Two-sided Dirac bounds for an inner electron in a screened Kr atom

In the continuum in three dimensions (ħ = c = 1, unit mass), the radial Dirac equations are G′ + κG/r = (1 + E − V)F and F′ − κF/r = (1 − E + V)G, with V = −0.263/(r(1 + 0.016r)²). This is a rounded one-electron model for Z = 36, with mc² taken as 511 keV. The less singular solution is taken at r = 0. Bound the lowest level above −1 for κ = −1 (1s1/2), κ = −2 (2p3/2) and κ = 1 (2p1/2). Errors are relative to the binding energy 1 − E.

Bounds are rounded outwards (lower ones down, upper ones up). Errors come from the printed numbers.

Eliminating F shows that Q = ∫[(G′ + κG/r)²/(1 + E − V) + (1 − E + V)G²] dr vanishes on an eigenfunction. Its denominator is positive for E > −1, as V ≤ 0. Completing the square with any guess y(r) for −F/G gives Q ≥ ∫(1 + y²)(L − E)G² dr, where L = V + (1 − y² + y′ − 2κy/r)/(1 + y²). So E ≥ inf L. Since Q falls as E rises, any G with Q < 0 at a trial energy under 1 puts a level below it (Talman's minimax). Averages are taken in G². From a simple start, and with coefficients from convex optimization, each step adds the term that does best and can be rounded and proved in interval arithmetic, with near ties going to the shorter formula. A few of the others, picked by rank, are compared with it, using unrounded and uncertified optima. The tables give L at a few radii, the lower bound's error, and the time to round and prove it. Errors are measured from the middle of a validated node count's interval.

Take κ = −1 (1s1/2). As V ≥ −0.263/r, E ≥ √(1 − 0.263²) ≥ 0.9647 (27%).
1. With y = 0.134, L = V + (0.982044 + 0.268/r)/1.017956 ≥ 0.9647, tightest at r = ∞.
2. Adding 1/(20 + r) removes 96% of the error. That gain would be 99% as large with e^(−0.05r) and 24% with r/√(0.25 + r²). With y = 0.1192 + 0.32/(20 + r), y′ + 2y/r = 0.2384/r + 0.32(40 + r)/(r(20 + r)²) and L ≥ 0.97195, tightest at r ≈ 3.3 and ∞.
3. Adding e^(−0.1r) removes 98% of the error. That gain would be 99% as large with r e^(−0.05r) and 42% with r e^(−0.2r). With y = 0.116 + 0.562/(20 + r) − 0.01017e^(−0.1r), y′ + 2y/r = 0.232/r + 0.562(40 + r)/(r(20 + r)²) + 0.001017(r − 20)e^(−0.1r)/r and L ≥ 0.9722255, tightest at r ≈ 2.3 and 9.1.
4. Adding r/(25 + r²) removes 86% of the error. That gain would be 95% as large with 1/(10 + r) and 51% with r e^(−0.1r). With y = 0.11865 + 0.4479/(20 + r) − 0.007164e^(−0.1r) + 0.000878r/(25 + r²), y′ + 2y/r = 0.2373/r + 0.4479(40 + r)/(r(20 + r)²) + 0.0007164(r − 20)e^(−0.1r)/r + 0.000878(75 + r²)/(25 + r²)² and L ≥ 0.97223083, tightest at r ≈ 1.6, 4.7 and 10.
A node count gives 0.972231708 < E < 0.972231709.
step | L(0.8) | L(2.5) | L(5) | L(9) | L(20) | error | time
1 | 0.9733 | 0.9728 | 0.9723 | 0.9716 | 0.9703 | 27% | 10 ms
2 | 0.97367 | 0.97201 | 0.97205 | 0.97240 | 0.97293 | 1.0% | 0.1 s
3 | 0.9722821 | 0.9722257 | 0.9722302 | 0.9722257 | 0.9723261 | 0.022% | 0.2 s
4 | 0.97223876 | 0.97223131 | 0.97223085 | 0.97223097 | 0.9722554 | 0.0032% | 0.3 s
G = r e^(−0.27r) has ⟨V⟩ ≈ −0.06356598 and ⟨0.27²/(1.972277 − V)⟩ ≈ 0.03584210, whose sum is below −0.027723, so E ≤ 0.972277 (0.16%). G = r^0.96 e^(−0.258r) has ⟨V⟩ ≈ −0.0632520887 and ⟨(0.04/r + 0.258)²/(1.9722326 − V)⟩ ≈ 0.0354845953, whose sum is below −0.0277674, so E ≤ 0.9722326 (0.0032%). The Schrödinger equation gives about 0.972830, rest mass included, which these bounds exclude even without the node count.

Take κ = −2 (2p3/2). As V ≥ −0.263/r, E ≥ √(1 − (0.263/2)²) ≥ 0.99131 (191%).
1. With y = 0.067, L = V + (0.995511 + 0.268/r)/1.004489 ≥ 0.99106, tightest at r = ∞.
2. Adding r/(50 + r) removes 99.9% of the error. That gain would be 99% as large with 1/(100 + r). With y = 0.06626 − 0.02894r/(50 + r), y′ + 4y/r = 0.26504/r − 0.05788(125 + 2r)/(50 + r)² and L ≥ 0.9970129, tightest at r ≈ 14.
3. Adding r/(400 + r²) removes 96% of the error. That gain would be 98% as large with 1/(20 + r). With y = 0.066084 − 0.028806r/(50 + r) + 0.00513r/(400 + r²), y′ + 4y/r = 0.264336/r − 0.057612(125 + 2r)/(50 + r)² + 0.00513(2000 + 3r²)/(400 + r²)² and L ≥ 0.99701623, tightest at r ≈ 8.0 and 21.
A node count gives 0.997016374 < E < 0.997016375.
step | L(5) | L(12) | L(20) | L(33) | L(50) | error | time
1 | 0.99933 | 0.99787 | 0.99686 | 0.99573 | 0.99477 | 200% | 20 ms
2 | 0.9970609 | 0.9970135 | 0.9970146 | 0.9970161 | 0.9970143 | 0.12% | 70 ms
3 | 0.99701804 | 0.99701640 | 0.99701623 | 0.99701634 | 0.99701628 | 0.0048% | 0.2 s
G = r² e^(−0.12r) has ⟨V⟩ ≈ −0.01013691 and ⟨0.12²/(1.997038 − V)⟩ ≈ 0.00717439, whose sum is below −0.002962, so E ≤ 0.997038 (0.72%). G = r^1.86 e^(−0.108r) has ⟨V⟩ ≈ −0.009709628 and ⟨(0.14/r + 0.108)²/(1.9970204 − V)⟩ ≈ 0.006730013, whose sum is below −0.0029796, so E ≤ 0.9970204 (0.13%).

Take κ = 1 (2p1/2).
1. With y = 0.048 − 1.3/(1 + r), y′ − 2y/r = −0.096/r + 1.3(2 + 3r)/(r(1 + r)²) and L ≥ 0.9953, tightest at r ≈ 9.6 and ∞.
2. Adding 1/(20 + r) removes 90% of the error. That gain would be 96% as large with r/(50 + r). With y = 0.04 − 1.8/(1 + r) + 1.262/(20 + r), y′ − 2y/r = −0.08/r + 1.8(2 + 3r)/(r(1 + r)²) − 1.262(40 + 3r)/(r(20 + r)²) and L ≥ 0.99675, tightest at r ≈ 6.6 and 22.
3. Adding r/(4 + r²) removes 64% of the error. That gain would be 94% as large with r/√(1 + r²). With y = 0.039 − 2.7/(1 + r) + 1.46/(20 + r) + 0.766r/(4 + r²), y′ − 2y/r = −0.078/r + 2.7(2 + 3r)/(r(1 + r)²) − 1.46(40 + 3r)/(r(20 + r)²) − 0.766(4 + 3r²)/(4 + r²)² and L ≥ 0.996851, tightest at r ≈ 7.3 and 24.
A node count gives 0.99690819 < E < 0.99690820.
step | L(5) | L(11) | L(20) | L(32) | L(50) | error | time
1 | 1.00029 | 0.99538 | 0.99640 | 0.99691 | 0.99696 | 52% | 0.1 s
2 | 0.99705 | 0.99683 | 0.99676 | 0.99679 | 0.99687 | 5.1% | 0.1 s
3 | 0.997322 | 0.996910 | 0.996859 | 0.996870 | 0.996937 | 1.8% | 0.4 s
G = r² e^(−0.12r) has ⟨V⟩ ≈ −0.01013691 and ⟨(3/r − 0.12)²/(1.996935 − V)⟩ ≈ 0.00707137, whose sum is below −0.003065, so E ≤ 0.996935 (0.87%). G = r^1.81 e^(−0.108r) has ⟨V⟩ ≈ −0.010089012 and ⟨(2.81/r − 0.108)²/(1.9969109 − V)⟩ ≈ 0.006999840, whose sum is below −0.0030891, so E ≤ 0.9969109 (0.087%).

Without the node counts, the best bounds above put E(−2) − E(−1) between 12.6644 and 12.6675 keV, and E(1) − E(−2) between −0.087 and −0.053 keV, which fixes the sign of this spin–orbit splitting.